Proving the ground-state spin of an octahedral d⁵ complex as the hopping varies

The cluster has seven orbitals and nine electrons, with model parameters in eV:
- ion A: orbitals xz, yz, xy, z² and x²−y² at ε = −31.6, with z² and x²−y² raised by 2; U = 8, J = 0.8
- ligand L: orbitals z² and x²−y² at ε = 0; no interaction
Each atom has Σ εᵢnᵢ + U Σ nᵢ↑nᵢ↓, plus Kanamori's (U − 5J/2)nᵢnⱼ − 2J Sᵢ·Sⱼ + J(c†ᵢ↑c†ᵢ↓cⱼ↓cⱼ↑ + h.c.) for each pair of its orbitals. The hopping −t Σσ (c†ᵢσ cⱼσ + h.c.) has t = 2.04 for A(z²)–L(z²) and A(x²−y²)–L(x²−y²). Ligand orbitals are named after the d orbitals whose symmetry they share.

Let H(λ) be this Hamiltonian with every hopping multiplied by λ. E(S) is the finite model's lowest energy with nine electrons and total spin S. Which spin is lowest at each point of 0.8 ≤ λ ≤ 1.6?

Lower bounds are rounded down, intervals where the spin is proved are rounded inwards, and those that contain a crossing outwards. Percentages come from the printed intervals.

Values on a grid prove nothing in between, but each E is a minimum of functions linear in λ, and so is concave. It therefore lies above the chord through any two lower bounds, between their points, and below the straight line ⟨H(λ)⟩ of any one trial state, whose slope is that state's hopping energy per unit λ. The lower bounds below come from verified Cholesky factorizations (the numbers of multiplets are 490 for S = 1/2 and 21 for S = 5/2; 0.4 s in all), and the lines from the lowest state at each point, rounded upwards.

λ | E(1/2) ≥ | line above E(1/2) | E(5/2) ≥ | line above E(5/2) | other spins ≥
0.8 | −98.1834 | −93.6333 − 5.6874λ | −99.1197 | −97.1781 − 2.4268λ | −98.3278
1.0876 | −99.8780 | −93.267 − 6.0784λ | −99.8782 | −96.8103 − 2.8206λ | −99.5665
1.1 | −99.9535 | −93.2512 − 6.0929λ | −99.9132 | −96.7954 − 2.8343λ | −99.6223
1.6 | −103.1260 | −92.6236 − 6.5639λ | −101.4416 | −96.26 − 3.2384λ | −101.9956

The lines above E(1/2) from λ = 1.1 and 1.6 meet at λ ≈ 1.33248, at a height of −101.3699. The nearest rival chord, under the other spins, is at −100.7258 there and clears both ends too, so S = 1/2 on that whole interval. Between λ = 0.8 and 1.0876, the chord under E(1/2) minus the line −97.1781 − 2.4268λ above E(5/2) goes from 0.93614 to −0.06051232, which gives S = 5/2 from 0.8 up to 1.070. Between λ = 1.6 and 1.1, the chord under E(5/2) minus the line −92.6236 − 6.5639λ above E(1/2) goes from 1.68424 to −0.06931, which gives S = 1/2 from 1.6 down to 1.120. The points were chosen one at a time, each near the middle of a long stretch that was still open. Using every interval's chords and the lines from its two ends, they decide this much:

point added | proved | share of the range left open
0.8 and 1.6 | S = 5/2 on (0.8, 1.049); S = 1/2 on (1.137, 1.6) | 11%
1.1 | S = 5/2 on (0.8, 1.0868); S = 1/2 on (1.0884, 1.6) | 0.20%
1.0876 | S = 5/2 on (0.8, 1.08759); S = 1/2 on (1.08771, 1.6) | 0.015%

The sextet and the doublet cross somewhere in 1.08759 ≤ λ ≤ 1.08771. At λ = 1.0876 their lines' slopes are −2.8206 and −6.0784, so raising λ favours the doublet.